Two-electron density-matrix bounds for quartet PdN, (13e, 9o)

The bond length is set to 1.78 Å. H is the Coulomb Hamiltonian of 13 electrons in the 9 natural orbitals of a ⁴A₂ CASSCF/def2-SVP (core potential on Pd) solution, with 6 inner orbitals (4 a₁, 1 b₁, 1 b₂) kept full. This finite model is defined by its integrals in double precision, and its lower bounds say nothing about the continuum.

Orbitals (C2v labels; main atomic weights):
1 (a₂): Pd 4dδ
2 (a₁): N 2sσ
3 (b₁), 4 (b₂): π; Pd 4d 88%, N 2p 12%
5 (a₁): σ; Pd 4d 58%, N 2p 39%
6 (a₁): mixed σ; N 2p 40%, Pd 5s 30%
7 (b₁), 8 (b₂): N 2pπ
9 (a₁): σ*; Pd 5s 45%, N 2p 20%, non-valence 19%

The determinant Φ with occupations |222221110⟩ and unpaired spins up lies at −181.2845 hartree. E is H's lowest quartet eigenvalue, in millihartree (mEh) from there, and −E will be called the correlation energy. How closely does each positivity condition bound E, and what does it forbid?

Energy bounds are rounded outwards (lower ones down, upper ones up). The gaps and percentages that follow come from the printed numbers, and are rounded down where marked ≥.

⟨H⟩ is linear in the one- and two-electron density matrices (the moments), so its minimum under conditions that every state obeys is a lower bound, here certified in interval arithmetic. The minimizing moments are called the optimum. With annihilators a, occupations n = a†a and their total N, ⟨B†B⟩ ≥ 0 for any linear combination B of monomials aa (D), a†a† (Q) or a†a (G). For aaa (T1) or a†aa (T2), the three-electron terms cancel in ⟨B†B + BB†⟩ ≥ 0. With S_z = S = 3/2, the sum rules are ⟨X(N↑ − 8)⟩ = ⟨X(N↓ − 5)⟩ = ⟨XS₊⟩ = 0 for X = 1 or a†a. They fix 28 ↑↑, 40 ↑↓ and 10 ↓↓ electron pairs, and 0, 4 and 6 hole pairs. The 1,279 distinct moments fill blocks of these sizes.
operators | A₁ | A₂ | B₁ | B₂
D, Q, ΔS_z = 0 | 25 | 16 | 20 | 20
D, Q, ΔS_z = ±1 | 8 | 8 | 10 | 10
G, ΔS_z = 0 | 50 | 32 | 40 | 40
G, ΔS_z = ±1 | 25 | 16 | 20 | 20
T1, ΔS_z = ±1/2 | 80 | 80 | 82 | 82
T1, ΔS_z = ±3/2 | 16 | 24 | 22 | 22
T2, ΔS_z = ±1/2 | 276 | 249 | 264 | 264
T2, ΔS_z = ±3/2 | 80 | 80 | 82 | 82

H couples Φ by V = 78 mEh to a function with occupations |221212210⟩ that lies Δ = 485 above it, so those two alone reach about Δ/2 − √(V² + Δ²/4) = −12. Full CI (264 ⁴A₂ functions) gives a state Ψ with the leading weights |222221110⟩ 0.919, |221212210⟩ 0.010, |222112120⟩ 0.010, |222202111⟩ 0.0093, |221211211⟩ 0.0093, |222111121⟩ 0.0093 and occupations 2.000, 1.993, 1.970, 1.970, 1.912, 1.034, 1.030, 1.030, 0.063. Ψ proves E ≤ −77.988 and is numerically exact, so a lower bound's gap to that is its own slack. Among cheaper upper bounds, CISD (75 functions) gives −71.3, CISDT (197 functions) gives −77.31 and CISDTQ (258 functions) gives −77.955, with excitations counted by orbital occupations.

In the ladder, Pauli caps each spin orbital at one electron. An eigenvalue is the least value of a condition's mean square over B with coefficients of norm 1, and the last column has those below −10⁻⁵ of the next two conditions, at each optimum.
conditions | E ≥ | gap | gap over −E | seconds | eigenvalues
D | −13987 | 13909.012 | 17835% | 0.9 | Q −5.5, G −37
D+Pauli | −11686 | 11608.012 | 14884% | 0.8 | Q −1.0, G −10
DQ | −533 | 455.012 | 583% | 0.8 | G −1.1, T1 −0.43
DG | −94.82 | 16.832 | 22% | 1.2 | Q −0.039, T1 −0.034
DQG | −82.08 | 4.092 | 5.2% | 1.4 | T1 −0.0031, T2 −0.0070
DQG+T1 | −81.17 | 3.182 | 4.1% | 2.8 | T2 −0.0042
DQG+T2 | −78.423 | 0.435 | 0.56% | 19 | –
DQG+T1+T2 | −78.423 | 0.435 | 0.56% | 21 | –

D alone lets orbital 2 [N 2sσ] hold 5.05 electrons, and Pauli closes 17% of the D gap.

The D+Pauli optimum violates Q, for example on orbitals 7, 8 [N 2pπ]. For B = a†₇↑a†₈↑, B†B = (1−n₇↑)(1−n₈↑) = 1 − n₇↑ − n₈↑ + n₇↑n₈↑ has the rounded mean 0.000 in Ψ, but −1.000 in that optimum. In all, Q closes 96% of the D+Pauli gap. Imposing this inequality alone gives E ≥ −11672, or 0.1% of the gain from Q. All of Q on these 2 orbitals gives E ≥ −11648, or 0.3% of that gain.

The DQ optimum violates G, for example on orbitals 6 [mixed σ] and 9 [σ*]. For B = a†₆↓a₉↓, B†B = (1−n₆↓)n₉↓ = n₉↓ − n₆↓n₉↓ has the mean 0.021 in Ψ, but −0.094 in that optimum. In all, G closes 99.1% of the DQ gap. Imposing this inequality alone gains next to nothing. All of G on these 2 orbitals gives E ≥ −531, or 0.4% of the gain from G.

The DG optimum violates Q, for example on orbitals 5 [σ] and 9 [σ*]. For B = a†₅↑a†₉↑, B†B = (1−n₅↑)(1−n₉↑) = 1 − n₅↑ − n₉↑ + n₅↑n₉↑ has the rounded mean 0.000 in Ψ, but −0.016 in that optimum. In all, Q closes 76% of the DG gap. Imposing this inequality alone gives E ≥ −93.17, or 13% of the gain from Q. All of Q on these 2 orbitals gives E ≥ −93.17, or 13% of that gain.

The DQG optimum violates T1, for example on orbitals 2 [N 2sσ], 3, 4 [π] and 7, 8 [N 2pπ]. Take B₁ = a₄↓a₃↓a₂↓, B₂ = a₈↓a₃↓a₂↓ and B₃ = a₈↓a₇↓a₂↓ (braces are anticommutators).
rounded mean of | Ψ | DQG
{B₁†, B₁} = n₂↓n₃↓n₄↓ + (1−n₂↓)(1−n₃↓)(1−n₄↓) = 1 − n₂↓ − n₃↓ − n₄↓ + n₂↓n₃↓ + n₂↓n₄↓ + n₃↓n₄↓ | 0.9455 | 0.9400
{B₂†, B₂} = n₂↓n₃↓n₈↓ + (1−n₂↓)(1−n₃↓)(1−n₈↓) | 0.0229 | 0.0268
{B₃†, B₃} = n₂↓n₇↓n₈↓ + (1−n₂↓)(1−n₇↓)(1−n₈↓) | 0.0092 | 0.0062
{B₁†, B₂} = [n₂↓n₃↓ − (1−n₂↓)(1−n₃↓)]a†₄↓a₈↓ = −(1 − n₂↓ − n₃↓)a†₄↓a₈↓ | −0.0083 | −0.0173
{B₁†, B₃} = [n₂↓ + (1−n₂↓)]a†₃↓a†₄↓a₈↓a₇↓ = a†₃↓a†₄↓a₈↓a₇↓ | 0.0668 | 0.0695
{B₂†, B₃} = [n₂↓n₈↓ − (1−n₂↓)(1−n₈↓)]a†₃↓a₇↓ = −(1 − n₂↓ − n₈↓)a†₃↓a₇↓ | −0.0079 | −0.0105
For B = B₁ − 4B₂ − 11B₃, the last column gives ⟨B†B + BB†⟩ = 0.9400 + 16×0.0268 + 121×0.0062 + 8×0.0173 − 22×0.0695 − 88×0.0105 = −0.1956, against 0.3267 in Ψ. In all, T1 closes 22% of the DQG gap. Imposing this 3×3 block alone gives E ≥ −82.03, or 5.5% of the gain from T1. All of T1 on these 5 orbitals gives E ≥ −82.02, or 6.6% of that gain.

The DQG optimum violates T2, for example on orbitals 2 [N 2sσ], 3, 4 [π] and 7, 8 [N 2pπ]. Take B₁ = a†₂↓a₈↓a₇↓, B₂ = a†₂↓a₈↓a₃↓ and B₃ = a†₂↓a₄↓a₃↓.
rounded mean of | Ψ | DQG
{B₁†, B₁} = (1−n₂↓)n₇↓n₈↓ + n₂↓(1−n₇↓)(1−n₈↓) = n₂↓ − n₂↓n₇↓ − n₂↓n₈↓ + n₇↓n₈↓ | 0.9442 | 0.9393
{B₂†, B₂} = (1−n₂↓)n₃↓n₈↓ + n₂↓(1−n₃↓)(1−n₈↓) | 0.0226 | 0.0267
{B₃†, B₃} = (1−n₂↓)n₃↓n₄↓ + n₂↓(1−n₃↓)(1−n₄↓) | 0.0098 | 0.0065
{B₁†, B₂} = [(1−n₂↓)n₈↓ − n₂↓(1−n₈↓)]a†₇↓a₃↓ = −(n₂↓ − n₈↓)a†₇↓a₃↓ | −0.0084 | −0.0172
{B₁†, B₃} = [(1−n₂↓) + n₂↓]a†₇↓a†₈↓a₄↓a₃↓ = a†₇↓a†₈↓a₄↓a₃↓ | 0.0668 | 0.0695
{B₂†, B₃} = [(1−n₂↓)n₃↓ − n₂↓(1−n₃↓)]a†₈↓a₄↓ = −(n₂↓ − n₃↓)a†₈↓a₄↓ | −0.0079 | −0.0105
For B = B₁ − 4B₂ − 11B₃, the last column gives ⟨B†B + BB†⟩ = 0.9393 + 16×0.0267 + 121×0.0065 + 8×0.0172 − 22×0.0695 − 88×0.0105 = −0.1624, against 0.3940 in Ψ. In all, T2 closes 89% of the DQG gap. Imposing this 3×3 block alone gives E ≥ −82.04, or 1.1% of the gain from T2. All of T2 on these 5 orbitals gives E ≥ −81.97, or 3.0% of that gain.

The DQG+T1 optimum violates T2, for example on orbitals 3 [π], 7 [N 2pπ] and 9 [σ*]. Take B₁ = a†₃↑a₉↓a₇↓ and B₂ = a†₉↑a₇↓a₃↓.
rounded mean of | Ψ | DQG+T1
{B₁†, B₁} = (1−n₃↑)n₇↓n₉↓ + n₃↑(1−n₇↓)(1−n₉↓) = n₃↑ − n₃↑n₇↓ − n₃↑n₉↓ + n₇↓n₉↓ | 0.95254 | 0.94737
{B₂†, B₂} = n₃↓n₇↓(1−n₉↑) + (1−n₃↓)(1−n₇↓)n₉↑ | 0.00028 | 0.00010
{B₁†, B₂} = [n₇↓ + (1−n₇↓)]a†₉↑a†₉↓a₃↓a₃↑ = a†₉↑a†₉↓a₃↓a₃↑ | −0.01188 | −0.01379
In the last column the cross term's size exceeds the Cauchy–Schwarz limit √(0.94737×0.00010) = 0.00973. For B = B₁ + 48B₂, ⟨B†B + BB†⟩ = 0.94737 + 2304×0.00010 − 96×0.01379 = −0.14607, against 0.45718 in Ψ. In all, T2 closes 86% of the DQG+T1 gap. Imposing this 2×2 block alone gains next to nothing. All of T2 on these 3 orbitals gains next to nothing.

The optima's moments, here and above, are uncertified. In this selection, n with no arrow counts both spins, and S is an orbital's spin.
rounded mean of | Ψ | DQG+T1+T2 | DQG+T1 | DQG | DQ
n₁ | 2.000 | 1.999 | 1.997 | 1.999 | 1.601
n₂ | 1.993 | 1.993 | 1.992 | 1.991 | 1.693
n₃, n₄ | 1.970 | 1.969 | 1.966 | 1.964 | 1.707
n₅ | 1.912 | 1.909 | 1.905 | 1.903 | 1.515
n₆ | 1.034 | 1.033 | 1.036 | 1.038 | 1.449
n₇, n₈ | 1.030 | 1.031 | 1.034 | 1.034 | 1.326
n₉ | 0.063 | 0.066 | 0.072 | 0.072 | 0.677
a†₉↑a†₉↓a₅↓a₅↑ | −0.088 | −0.089 | −0.091 | −0.092 | −0.265
a†₉↑a†₉↓a₂↓a₂↑ | −0.023 | −0.023 | −0.027 | −0.028 | −0.040
a†₉↑a†₉↓a₃↓a₃↑ | −0.012 | −0.012 | −0.014 | −0.015 | 0.043
S₇·S₈ | 0.237 | 0.237 | 0.235 | 0.235 | 0.117
S₆·S₇ | 0.236 | 0.235 | 0.234 | 0.233 | 0.064

So −78.423 ≤ E ≤ −77.988. CISD provably holds at least 71.3/82.08 ≥ 86.8% of the correlation energy by DQG, and 71.3/78.423 ≥ 90.9% by DQG+T1+T2.